Heat-bath dynamics of the 4-state Potts chain

Each site of an infinite chain has one of the colours a, b, c, d. A configuration's weight has a factor 1/4 for each pair of equal neighbours and 2 for each a. At rate 1 each site is redrawn given all the others. Bound the generator's gap Δ in equilibrium.

All bounds are rounded outwards (lower ones down, upper ones up). The percentage width comes from the printed bounds, as does the percentage after “at least”, which is rounded down.

Minus the generator is H = Σhᵢ, with projectors hᵢ = 1 − (conditional average over site i). In each context, with a dot for that site, the odds of a:b:c:d are
1:8:8:8 in a·a
2:1:4:4 in a·b b·a
2:4:1:4 in a·c c·a
2:4:4:1 in a·d d·a
32:1:16:16 in b·b
8:1:1:4 in b·c c·b
8:1:4:1 in b·d d·b
32:16:1:16 in c·c
8:4:1:1 in c·d d·c
32:16:16:1 in d·d

Path coupling gives Δ ≥ κ if a one-site difference between two copies always heals faster, by κ, than it spreads. The difference heals at rate 1, and spreads at the total variation by which it shifts a neighbour's law. When the site beyond is a, b, c, d, that is:
difference | either side | worst total
a/b | 63/275, 222/715, 30/77, 30/77 | 60/77
a/c | 63/275, 30/77, 222/715, 30/77 | 60/77
a/d | 63/275, 30/77, 30/77, 222/715 | 60/77
b/c | 3/11, 159/910, 159/910, 3/14 | 6/11
b/d | 3/11, 159/910, 3/14, 159/910 | 6/11
c/d | 3/11, 3/14, 159/910, 159/910 | 6/11
So κ = 1 − 60/77 = 17/77.

H² is H plus anticommutators, and only nearby ones can be negative. They obey {hᵢ,hⱼ} ≥ −c(hᵢ + hⱼ), with c the largest canonical correlation below 1 between the two sites, given the rest. The leading cases, one for each nonzero value:
context | joint weights | c²
a··a | [[1,8,8,8], [8,4,16,16], [8,16,4,16], [8,16,16,4]] | (75625x − 1521)(121x − 9)² = 0, x = 9/121
a··b | [[4,2,8,8], [32,1,16,16], [32,4,4,16], [32,4,16,4]] | 0.0585
b··b | [[64,32,128,128], [32,1,16,16], [128,16,16,64], [128,16,64,16]] | 0.148
b··c | [[16,32,8,32], [8,1,1,4], [32,16,1,16], [32,16,4,4]] | 0.134
So c ≤ 0.385: H² ≥ (1 − 2c)H gives Δ ≥ 0.23.

The transfer matrix on a, b, c, d is [[2,4,4,4], [8,1,4,4], [8,4,1,4], [8,4,4,1]]/4. From (4x + 3)²(8x² − 22x − 39) = 0 its top eigenvalue is (11 + √433)/8, with left vector (1, 0.5793, 0.5793, 0.5793) and right (1, 1.159, 1.159, 1.159). Unrounded, these give P(aa) = 0.0417, P(ab) = 0.0967, P(ac) = 0.0967, P(ad) = 0.0967, P(ba) = 0.0967, P(bb) = 0.0140, P(bc) = 0.0560, P(bd) = 0.0560, P(ca) = 0.0967, P(cb) = 0.0560, P(cc) = 0.0140, P(cd) = 0.0560, P(da) = 0.0967, P(db) = 0.0560, P(dc) = 0.0560, P(dd) = 0.0140, which add up to 1 before rounding.

Upper bounds. A test function Σₓe^(ikx)uₓ gives Δ ≤ f/S, its Dirichlet form over its variance, per site. Below, [w] is 1 where the string w occurs and 0 elsewhere. For u = [ab] at k = π, f sums probability × rate × |change|² over one direction of each move that contributes: a(b→a)a 0.0420 × 1/25 × 1; a(b→a)b 0.00608 × 2/11 × 4; a(b→a)c 0.0243 × 2/11 × 1; a(b→a)d 0.0243 × 2/11 × 1; a(c→a)b 0.0243 × 2/11 × 1; a(c→b)a 0.0420 × 8/25 × 1; a(c→b)b 0.0243 × 1/11 × 1; a(c→b)c 0.00608 × 4/11 × 1; a(c→b)d 0.0243 × 4/11 × 1; a(d→a)b 0.0243 × 2/11 × 1; a(d→b)a 0.0420 × 8/25 × 1; a(d→b)b 0.0243 × 1/11 × 1; a(d→b)c 0.0243 × 4/11 × 1; a(d→b)d 0.00608 × 4/11 × 1; b(b→a)b 0.000881 × 32/65 × 1; b(c→a)b 0.0141 × 32/65 × 1; b(d→a)b 0.0141 × 32/65 × 1; c(b→a)b 0.00352 × 4/7 × 1; c(c→a)b 0.00352 × 4/7 × 1; c(d→a)b 0.0141 × 4/7 × 1; d(b→a)b 0.00352 × 4/7 × 1; d(c→a)b 0.0141 × 4/7 × 1; d(d→a)b 0.00352 × 4/7 × 1. S is the Fourier sum of the covariances at all distances, and both come from unrounded values. The best few distinct bounds from each length of string, with k the best multiple of π/2 or π/3 for each u:
u | mean | covariance at distance 0, 1, … | k | S | f | Δ ≤
[a] | 0.332 | 0.222, −0.0684, 0.0211 | π | 0.419 | 0.180 | 0.430
[b] | 0.223 | 0.173, −0.0356, 0.00763 | π | 0.2641 | 0.1568 | 0.594
[a] − [b] | 0.109 | 0.543, −0.150, 0.0428 | π | 0.963 | 0.457 | 0.475
[b] − [c] | 0 | 0.445, −0.0840, 0.0158 | π | 0.6526 | 0.4104 | 0.629
[ab] | 0.0967 | 0.0873, −0.00935, 0.00288 | π | 0.114 | 0.116 | 1.02
[bc] | 0.0560 | 0.0529, −0.00314, 0.000405 | π | 0.0600 | 0.0794 | 1.33
Optimizing u on 2, 3, 4 sites (12, 48, 192 parameters, 0.2 s) gives Δ ≤ 0.430, 0.4252, 0.4251 at k = π.

Lower bounds. Let εₘ be the least nonzero level of m consecutive terms with the worst fixed boundary. Terms more than 1 apart commute, so their products are ≥ 0, and ‖h‖ ≤ 1. Squaring the block and adding its translates, as Knabe did, then gives Δ ≥ (mεₘ − 1)/(m − 1). Gosset and Mozgunov's weights j(m + 1 − j) on the terms give (25/21)(ε₄ − 1/5) at m = 4. A semidefinite program also finds a γ for which H² − γH splits into positive m-term pieces and positive distant products, so Δ ≥ γ.
m | largest matrix | εₘ ≥ | that boundary | Knabe | Gosset–Mozgunov | unknowns in the program | γ | seconds
2 | 16 | 0.6150 | b…b | 0.23 | 0.23 | 96 | 0.354 | 0.1
3 | 64 | 0.5504 | b…b | 0.3256 | 0.347 | 1920 | 0.4191 | 3
4 | 256 | 0.5085 | b…b | 0.344 | 0.367 | – | not run | 0.7

So 0.4191 ≤ Δ ≤ 0.4251, a width of 1.4% of the upper bound. The level ε₄ exceeds Δ by at least 19%.